One electron on the bare nuclei of C₂HCl₂F₃ (SMILES FC(F)(F)C(Cl)Cl)

The 8 nuclei of C₂HCl₂F₃ are fixed by this idealized Z-matrix, in bohr and degrees:
F1
C2 F1 2.56
F3 C2 2.56 F1 106.4
F4 C2 2.55 F1 107.4 F3 115
C5 C2 2.88 F1 111.2 F3 −121
Cl6 C5 3.38 C2 112.1 F1 178
Cl7 C5 3.38 C2 112.1 F1 −59
H8 C5 2.07 C2 109.8 F1 59
One nonrelativistic electron in ℝ³ has H = −½Δ − Σ Zᵢ/rᵢ in atomic units. We enclose the deepest levels of this ion, C₂HCl₂F₃⁷³⁺.

Bounds are rounded outwards (lower ones down, upper ones up). Percentages come from the printed numbers.

Near a nucleus Z, the other 7 attract by Φ + U₁ + U₂ + …, where the multipole Uₗ has the angular mean square (Mₗrˡ)²/(2l+1), so M₁ is the field. Its 1s level should be near e = −Z²/2 − Φ. Distances are shown rounded, but all sums use them unrounded.
F1: Φ = 6/2.56 + 9/4.10 + 9/4.12 + 6/4.49 + 17/7.50 + 17/5.80 + 1/5.001 ≈ 13.461, so e ≈ −53.961. The fields, 0.92 from C2, 0.54 from F3, 0.53 from F4, 0.51 from Cl7 and 3 more, combine to M₁ = 2.57; M₂ = 0.528 and M₃ = 0.144.
F3: Φ = 9/4.10 + 6/2.56 + 9/4.12 + 6/4.49 + 17/5.80 + 17/7.49 + 1/4.999 ≈ 13.456, so e ≈ −53.956. The fields, 0.92 from C2, 0.54 from F1, 0.53 from F4, 0.50 from Cl6 and 3 more, combine to M₁ = 2.57; M₂ = 0.528 and M₃ = 0.144.
F4: Φ = 2×9/4.12 + 6/2.55 + 6/4.53 + 17/5.89 + 17/5.90 + 1/6.28 ≈ 13.971, so e ≈ −54.471. The fields, 0.92 from C2, 0.53 from F1, 0.53 from F3, 0.49 from Cl6 and 3 more, combine to M₁ = 2.56; M₂ = 0.494 and M₃ = 0.139.
Cl6: Φ = 9/7.50 + 6/5.20 + 9/5.80 + 9/5.89 + 6/3.38 + 17/5.50 + 1/4.45 ≈ 10.521, so e ≈ −155.021. The fields, 0.56 from Cl7, 0.53 from C5, 0.27 from F3, 0.26 from F4 and 3 more, combine to M₁ = 1.75; M₂ = 0.283 and M₃ = 0.052.
Cl7: Φ = 9/5.80 + 6/5.20 + 9/7.49 + 9/5.90 + 6/3.38 + 17/5.50 + 1/4.43 ≈ 10.522, so e ≈ −155.022. The fields, 0.56 from Cl6, 0.53 from C5, 0.27 from F1, 0.26 from F4 and 3 more, combine to M₁ = 1.75; M₂ = 0.283 and M₃ = 0.052.

Cutting space into disjoint balls and their exterior, with Neumann conditions, lowers every level. For a nucleus alone in a ball of radius d, the slopes of hydrogen's regular s and p solutions at Zd give floors, in units of Z²: Cl (d = 0.9) has its first two levels above −0.501×289 and −0.126×289; F (d = 1) has its first two levels above −0.501×81 and −0.149×81; C (d = 0.7) has no level under −0.522×36; H (d = 0.5) has no level under −3.056. In Cl6's ball the others attract by at most Σ Z/(distance − 0.9) ≈ 9/6.60 + 6/4.30 + 9/4.90 + 9/4.99 + 6/2.48 + 17/4.60 + 1/3.55, which rounds up to 12.8. The exterior's potential is harmonic, so it is lowest on some ball's surface. For each ball, here are that attraction, the floors under its first two levels, and the floor under the potential on its surface.
ball | others | first | second | surface
F1, F3 | 17.8 | −58.4 | −29.9 | −26.8
C2 | 25.2 | −44.0 | – | −33.8
F4 | 18.5 | −59.1 | −30.6 | −27.5
C5 | 23.3 | −42.1 | – | −31.9
Cl6, Cl7 | 12.8 | −157.6 | −49.3 | −31.7
H8 | 19.7 | −22.8 | – | −21.7
So at most 5 levels lie under ρ = −49.3, set by Cl6's second level, and the ground energy is at least −157.6, against −2738 for the united atom. The balls tried give no ρ a full hartree above the 1s levels of C, so those aren't enclosed.

With that count, Temple's lower bound lies about σ²/(−49.3 − e) under the energy of a trial function with variance σ². A plain 1s has σ² ≈ M₁²/Z² + 9M₂²/2Z⁴ + 45M₃²/Z⁶. The factor 1 + Σ Uₗ(1/(lZ²) + r/((l+1)Z)), over l ≤ L, cancels those multipoles and gains about 9M₁²/4Z⁴ + 15M₂²/2Z⁶ + 525M₃²/8Z⁸.
F1: σ² ≈ 2.57²/81 + 0.528²/1458 + 0.144²/11810 ≈ 0.082, and with every remainder bounded it is at most 0.082, costing 0.082/4.66 = 0.018. Polarizing gains 0.0023 + 3.9×10⁻⁶ + 3.2×10⁻⁸, and leaves σ² ≤ 0.00034, 4.2×10⁻⁵, 3.9×10⁻⁵ for L = 1, 2, 3.
F3: σ² ≈ 2.57²/81 + 0.528²/1458 + 0.144²/11810 ≈ 0.082, and with every remainder bounded it is at most 0.082, costing 0.082/4.66 = 0.018. Polarizing gains 0.0023 + 3.9×10⁻⁶ + 3.2×10⁻⁸, and leaves σ² ≤ 0.00034, 4.2×10⁻⁵, 3.9×10⁻⁵ for L = 1, 2, 3.
F4: σ² ≈ 2.56²/81 + 0.494²/1458 + 0.139²/11810 ≈ 0.081, and with every remainder bounded it is at most 0.082, costing 0.082/5.17 = 0.016. Polarizing gains 0.0022 + 3.4×10⁻⁶ + 2.9×10⁻⁸, and leaves σ² ≤ 0.00031, 4.1×10⁻⁵, 3.8×10⁻⁵ for L = 1, 2, 3.
Cl6: σ² ≈ 1.75²/289 + 0.283²/18560 + 0.052²/536390 ≈ 0.011, and with every remainder bounded it is at most 0.011, costing 0.011/106 = 0.00010. Polarizing gains 8.3×10⁻⁵ + 2.5×10⁻⁸ + 2.5×10⁻¹¹, and leaves σ² ≤ 5.0×10⁻⁶, 5.6×10⁻⁸, 5.0×10⁻⁸ for L = 1, 2, 3.
Cl7: σ² ≈ 1.75²/289 + 0.283²/18560 + 0.052²/536390 ≈ 0.011, and with every remainder bounded it is at most 0.011, costing 0.011/106 = 0.00010. Polarizing gains 8.3×10⁻⁵ + 2.5×10⁻⁸ + 2.5×10⁻¹¹, and leaves σ² ≤ 5.0×10⁻⁶, 5.6×10⁻⁸, 5.0×10⁻⁸ for L = 1, 2, 3.

Lehmann's method treats the 5 functions together: if (H−λ)(H−ρ) is negative on the span of m of them, m levels lie between λ and ρ. Terms between sites are bounded by Cauchy–Schwarz. This and Ritz's upper bounds take 0.6 s of interval arithmetic. The table has each level's enclosure without polarization, its widths before rounding as L grows, and the best enclosure.
level | near | L=0 | widths at L=1, 2, 3 | best | width/Φ
1 | Cl7 | [−155.02171, −155.02160] | 5×10⁻⁸, 5×10⁻¹⁰, 4×10⁻¹⁰ | [−155.021686685, −155.021686684] | 1×10⁻⁸%
2 | Cl6 | [−155.02099, −155.02088] | 5×10⁻⁸, 5×10⁻¹⁰, 4×10⁻¹⁰ | [−155.020970914, −155.020970912] | 2×10⁻⁸%
3 | F4 | [−54.487, −54.470] | 6×10⁻⁵, 7×10⁻⁶, 6×10⁻⁶ | [−54.473123, −54.473115] | 6×10⁻⁵%
4 | F1 | [−53.979, −53.960] | 7×10⁻⁵, 8×10⁻⁶, 7×10⁻⁶ | [−53.962887, −53.962879] | 6×10⁻⁵%
5 | F3 | [−53.975, −53.956] | 7×10⁻⁵, 8×10⁻⁶, 7×10⁻⁶ | [−53.958720, −53.958712] | 6×10⁻⁵%

Only the rounding of the Z-matrix makes Φ differ within {F1, F3} and {Cl6, Cl7}, which symmetry would make equivalent. The F levels spread over at least 0.514, from F4 up to F3. To more digits F3's e is in [−53.9564340, −53.9564339], so level 5 lies between 0.00227 and 0.00229 below it. The balls' −157.6 was 1.7% too low.